Choosing moments to bound the energy of a 12-site piece of the triangular lattice in the Hubbard model

The sites, with one orbital each, lie on a triangular grid:

   1
 2   3   4   5   6
           7   8
     9  10
      11  12

The 17 nearest-neighbour bonds are 1–2–3–4–5–6, 7–8, 9–10–11–12, 1–3, 4–7, 5–7, 5–8, 6–8, 7–10, 9–11 and 10–12. The Hamiltonian is H = −t Σ hᵢⱼ + U Σ nᵢ↑nᵢ↓, where hᵢⱼ = Σσ (c†ᵢσ cⱼσ + h.c.) hops along a bond. Here t = 1 and U = 8, so energies are in units of t.

E₀ is the lowest energy of this finite lattice model with 10 electrons. Which of nine families of constraints raise a lower bound on it most cheaply?

Bounds are rounded outwards (lower ones down, upper ones up). Unless stated otherwise, gaps and percentages come from the printed numbers.

The one-electron levels are −3.169, −2.518, −2.089, −0.696, 0, 0.127, 1 (three times), 1.446, 1.769 and 2.130, so 10 free electrons close a shell below a gap of 0.127, at a total of −16.94. With the interaction, the best determinant found, which breaks spin symmetry with |n↑ − n↓| up to 0.96, gives E₀ ≤ −6.692, and a Lanczos vector of spin 0 over 627,264 determinants gives E₀ ≤ −8.912. Their difference, 2.220, serves as the correlation energy.

A ground state makes the matrix ⟨A†B⟩ positive semidefinite for A, B in any list of operators, and has ⟨A†(Σnᵢ − 10)⟩ = 0, so the least ⟨H⟩ under these conditions is a lower bound. The first list has 1, cᵢσ, nᵢ, nᵢ↑nᵢ↓, cᵢ↑cᵢ↓, the spins Sᵢ and their adjoints. Averaging over spin rotations and the four permutations of the sites that preserve H leaves 347 unknown moments, and the bound is −16.843. No state has the optimal moments found. They make site 4 empty, single and double with probabilities p₀ = 0.000, p₁ = 1.000 and p₂ = 0.000, for which Cauchy–Schwarz limits √(⟨h₃₄⟩² + ⟨h₄₅⟩² + ⟨h₄₇⟩²) to √(8p₁)(√p₀ + √p₂) = 0.00, yet they have √(0.956² + 0.797² + 1.093²) = 1.66.

At site 3 the equations of motion are
  [c₃↑, H] = −c₁↑ − c₂↑ − c₄↑ + 8n₃↓c₃↑,
  [n₃↓c₃↑, H] = 8n₃↓c₃↑ − (n₃↓c₁↑ − S⁻₃c₁↓ + c†₁↓c₃↑c₃↓) − (n₃↓c₂↑ − S⁻₃c₂↓ + c†₂↓c₃↑c₃↓) − (n₃↓c₄↑ − S⁻₃c₄↓ + c†₄↓c₃↑c₃↓).
They suggest some of these nine candidates, each taken together with adjoints, spin-rotated images and i ↔ j:
- Hubbard operators: nᵢ↓cᵢ↑ on the 12 sites
- bond hops: c†ᵢσ cⱼσ′ on the 17 bonds
- spin-dressed electrons: Sᶻᵢcⱼ↑ + S⁻ᵢcⱼ↓ on the 17 bonds
- pair-dressed holes: c†ⱼ↓cᵢ↑cᵢ↓ on the 17 bonds
- exchange operators: Sᵢ·Sⱼ on the 17 bonds
- assisted hops: Σσ (nᵢ,−σ − ½)c†ᵢσ cⱼσ on the 17 bonds
- distant spin dressings: Sᶻᵢcₖ↑ + S⁻ᵢcₖ↓ on the 14 pairs i, k two bonds apart
- distant charge dressings: nᵢcₖ↑ on the 14 pairs i, k two bonds apart
- two-site density matrices: ρ ⪰ 0 on the 17 bonds

Each round tries every candidate left. The table gives the share of the remaining gap that it closes, and in brackets the moments that it adds. Of those that close at least 2% and a third of the round's largest share, the best per added moment is kept. A row ends when its family is kept, and too large means over 3500 moments. We stop after six rounds. Figures for sets whose bounds aren't printed use unrounded values.

candidate | round 1 | round 2 | round 3 | round 4 | round 5 | round 6
Hubbard operators | 76% (139) | 67% (98)
bond hops | 65% (669) | 56% (642) | 16% (642) | 5% (571) | 4% (503)
spin-dressed electrons | 0% (591) | 22% (550) | 51% (746)
pair-dressed holes | 40% (551) | 12% (524) | 5% (747) | 11% (1215) | too large | too large
exchange operators | 0% (313) | 3% (313) | 2% (313) | 0.1% (299) | 0.1% (264) | 3% (370)
assisted hops | 53% (1233) | 29% (1192) | 8% (1180) | 1% (1153) | 1% (1153) | too large
distant spin dressings | 0% (454) | 10% (454) | 27% (599) | 37% (1048)
distant charge dressings | 0.4% (451) | 0.4% (451) | 9% (596) | 9% (1108) | too large | too large
two-site density matrices | 41% (41)

round | added | moments | largest block | seconds for the kept set | E₀ ≥ | gap/correlation energy
1 | two-site density matrices | 388 | 20 | 0.2 | −13.629 | 212%
2 | Hubbard operators | 486 | 20 | 0.2 | −10.460 | 70%
3 | spin-dressed electrons | 1232 | 47 | 0.9 | −9.674 | 34%
4 | distant spin dressings | 2280 | 70 | 5.1 | −9.395 | 22%
5 | bond hops | 2783 | 70 | 8.9 | −9.377 | 21%
6 | exchange operators | 3153 | 70 | 9.8 | −9.363 | 20%

The spin-dressed electrons work together with the two-site density matrices: they raise the bound by under 0.001 in round 1, but by 1.039 in round 2. Once the Hubbard operators are in, the gain from bond hops falls from 2.651 to 0.241. Leaving one family out of the final set multiplies its gap by 1.01 (two-site density matrices), 3.7 (Hubbard operators), 2.1 (spin-dressed electrons), 1.57 (distant spin dressings), 1.07 (bond hops) and 1.03 (exchange operators).

Here are some uncertified moments of the optima found, beside the symmetry-averaged trial state's. Some spin correlations are left out.

moment | round 1 | round 2 | round 6 | trial state
⟨n₁⟩ | 0.714 | 0.828 | 0.837 | 0.829
⟨n₃⟩ | 0.825 | 0.823 | 0.808 | 0.783
⟨n₄⟩ | 0.922 | 0.851 | 0.857 | 0.855
⟨n₅⟩ | 0.824 | 0.751 | 0.741 | 0.699
⟨n₆⟩ | 0.894 | 0.882 | 0.883 | 0.871
⟨n₁↑n₁↓⟩ | 0.026 | 0.029 | 0.026 | 0.026
⟨n₃↑n₃↓⟩ | 0.040 | 0.037 | 0.033 | 0.032
⟨n₄↑n₄↓⟩ | 0.028 | 0.027 | 0.038 | 0.042
⟨n₅↑n₅↓⟩ | 0.028 | 0.038 | 0.033 | 0.033
⟨n₆↑n₆↓⟩ | 0.031 | 0.026 | 0.026 | 0.026
⟨h₁₂⟩ | 1.128 | 1.065 | 0.976 | 1.011
⟨h₁₃⟩ | 1.067 | 0.765 | 0.719 | 0.712
⟨h₃₄⟩ | 1.081 | 0.821 | 0.781 | 0.727
⟨h₄₅⟩ | 0.922 | 0.809 | 0.742 | 0.735
⟨h₄₇⟩ | 0.837 | 0.720 | 0.683 | 0.718
⟨S₁·S₂⟩ | – | – | −0.427 | −0.461
⟨S₁·S₃⟩ | – | – | −0.135 | −0.112
⟨S₃·S₄⟩ | – | – | −0.190 | −0.189
⟨S₄·S₅⟩ | – | – | −0.159 | −0.143

The mean occupations per one-electron orbital, each rounded on its own, are:

level | round 1 | round 2 | round 6 | trial state
−3.169 | 1.984 | 1.856 | 1.743 | 1.735
−2.518 | 1.989 | 1.780 | 1.691 | 1.666
−2.089 | 1.941 | 1.719 | 1.657 | 1.646
−0.696 | 1.843 | 1.384 | 1.462 | 1.481
0.000 | 0.983 | 1.067 | 1.026 | 1.000
0.127 | 0.949 | 0.984 | 1.004 | 0.845
1.000 | 0.085 | 0.331 | 0.260 | 0.303
1.446 | 0.029 | 0.060 | 0.258 | 0.294
1.769 | 0.019 | 0.096 | 0.199 | 0.222
2.130 | 0.009 | 0.061 | 0.181 | 0.201

With the multipliers checked in interval arithmetic, the families kept give −9.363 ≤ E₀ ≤ −8.912. For other values of U, here is the bracket with the first list and Hubbard operators, and the share of it that one more family closes.

U | −8 | −2 | 1 | 2 | 4 | 16
E₀ ≤ | −45.217 | −22.225 | −14.995 | −13.459 | −11.229 | −7.222
E₀ ≥ | −46.578 | −22.800 | −15.359 | −14.201 | −12.600 | −9.195
bond hops | 6% | 18% | 18% | 17% | 20% | 15%
spin-dressed electrons | 14% | 33% | 62% | 60% | 59% | 59%
pair-dressed holes | 17% | 16% | 10% | 7% | 7% | 6%
exchange operators | 0% | 0% | 0% | 0% | 0% | 0%
assisted hops | 10% | 0.3% | 0.3% | 1% | 7% | 28%
distant spin dressings | 5% | 25% | 44% | 33% | 31% | 40%
distant charge dressings | 6% | 17% | 19% | 14% | 13% | 15%
two-site density matrices | 5% | 0.3% | 0.1% | 1% | 8% | 28%